The transverse-field Ising model on a ring of 11 with second-neighbour bonds, at Γ = 2

With Pauli matrices on 11 sites, H = C − Γ Σ Xᵢ and C = Σ J ZᵢZⱼ over 22 bonds:
J = 2 on 1–3, 1–10, 2–4, 2–11, 3–5, 4–6, 5–7, 6–8, 7–9, 8–10, 9–11
J = 1 on 1–2, 1–11, 2–3, 3–4, 4–5, 5–6, 6–7, 7–8, 8–9, 9–10, 10–11
Bound the lowest energy E₀.

Bounds are rounded outwards (lower ones down, upper ones up), and the values g(b) are rounded down before they are summed. Errors come from the printed bounds.

C is least, −19, in 22 configurations, such as {1,2,5,6,9} down, which frustrates 1–2, 3–4, 5–6, 7–8, 8–10, 10–11. So −19 − 11×2 = −41 ≤ E₀ ≤ −22, the energy with every X = 1. Give each site half of its bonds' energy, of size at most ½Σ|J|. Xᵢ anticommutes with that, so E₀ ≥ −11×√(2² + 3²) ≥ −39.662. That ignores frustration. Sharing out only 0.45C, and bounding the rest by C's minimum, E₀ ≥ −0.55×19 − 11×√(2² + 1.35²) ≥ −36.993.

No off-diagonal element is positive, so E₀ ≥ min Hψ/ψ over configurations, for any ψ > 0 (Barta). Take ψ = r^(C/2) with r = 0.836. If flipping site i raises C by 2bᵢ, then Hψ/ψ = Σ g(bᵢ) with g(b) = −b/2 − 2×0.836ᵇ, which is at least −3.683 at b = 6, −2.977 at 4, −2.398 at 2, −2 at 0, −1.862 at −2, −2.095 at −4, −2.859 at −6. The worst configuration at each value of C:
C | configurations | down spins of the worst | Hψ/ψ
−19 | 22 | {1,2,5,6,9} | g(6) + 8g(4) + 2g(0) ≥ −31.499
−11 | 220 | {1,4,5,8} | 2g(6) + 4g(4) + g(2) + 2g(0) + 2g(−4) ≥ −29.862
−7 | 264 | {1,2,5,6} | 6g(4) + 2g(0) + 2g(−2) + g(−6) ≥ −28.445
−3 | 440 | {1,4,8} | 3g(6) + 2g(2) + 2g(0) + 4g(−4) ≥ −28.225
1 | 484 | {1,2,5} | g(6) + 3g(4) + 2g(0) + 2g(−2) + g(−4) + 2g(−6) ≥ −28.151
5 | 242 | {1,3,6} | g(6) + 2g(2) + 2g(0) + 3g(−2) + 2g(−4) + g(−6) ≥ −25.114
9 | 220 | {1,4} | 2g(6) + 2g(0) + 2g(−2) + 2g(−4) + 3g(−6) ≥ −27.857
13 | 110 | {1,2} | 2g(4) + 2g(0) + 2g(−2) + 5g(−6) ≥ −27.973
17 | 22 | {1,3} | 2g(2) + 3g(−2) + 2g(−4) + 4g(−6) ≥ −26.008
21 | 22 | {1} | g(6) + 2g(−2) + 2g(−4) + 6g(−6) ≥ −28.751
33 | 2 | {} | 11g(−6) ≥ −31.449
So Barta's bound is E₀ ≥ −31.499.

The eigenvector certifies −28.55802 ≤ E₀ ≤ −28.55801. It has mean X ≈ 0.70, and weight ≈ 0.45 on the 22 minima of C. Optimized Barta and Rayleigh bounds, with sizes counted after symmetry, and errors from that upper end relative to the 6.55801 that it gains below −22:
  log ψ ∝ C (1 parameter): −31.494 (45%) and −28.089 (7.2%)
  a weight per bond (2 parameters): −30.359 (27%) and −28.126 (6.6%)
  + ZᵢZⱼ at distance 2 (4 parameters): −29.142 (8.9%) and −28.510 (0.73%)
  + all ZᵢZⱼ (5 parameters): −28.883 (5.0%) and −28.539 (0.29%)
  + any function of each bᵢ (8 parameters): −28.814 (3.9%) and −28.543 (0.23%)
Minimizing ⟨H⟩ subject only to ⟨O†O⟩ ≥ 0 needs no enumeration. It gives −29.608 (16%; 16 moments) with O spanned by 1 and single Paulis, −29.608 (16%; 37 moments) with bond ZZ too and −28.697 (2.1%; 249 moments, 0.6 s) with all bond strings.

The two simple lower bounds at other fields, each retuned, with wC shared out among the sites and the rest bounded by C's minimum:
Γ | w | anticommutation ≥ | r | Barta ≥ | E₀ ≤
0.25 | 0.05 | −21.26 | 0.612 | −19.80 | −19.58
1 | 0.25 | −28.00 | 0.761 | −23.88 | −22.35
3 | 0.7 | −45.99 | 0.8752 | −40.43 | −37.27
10 | 1 | −114.85 | 0.9541 | −112.84 | −111.31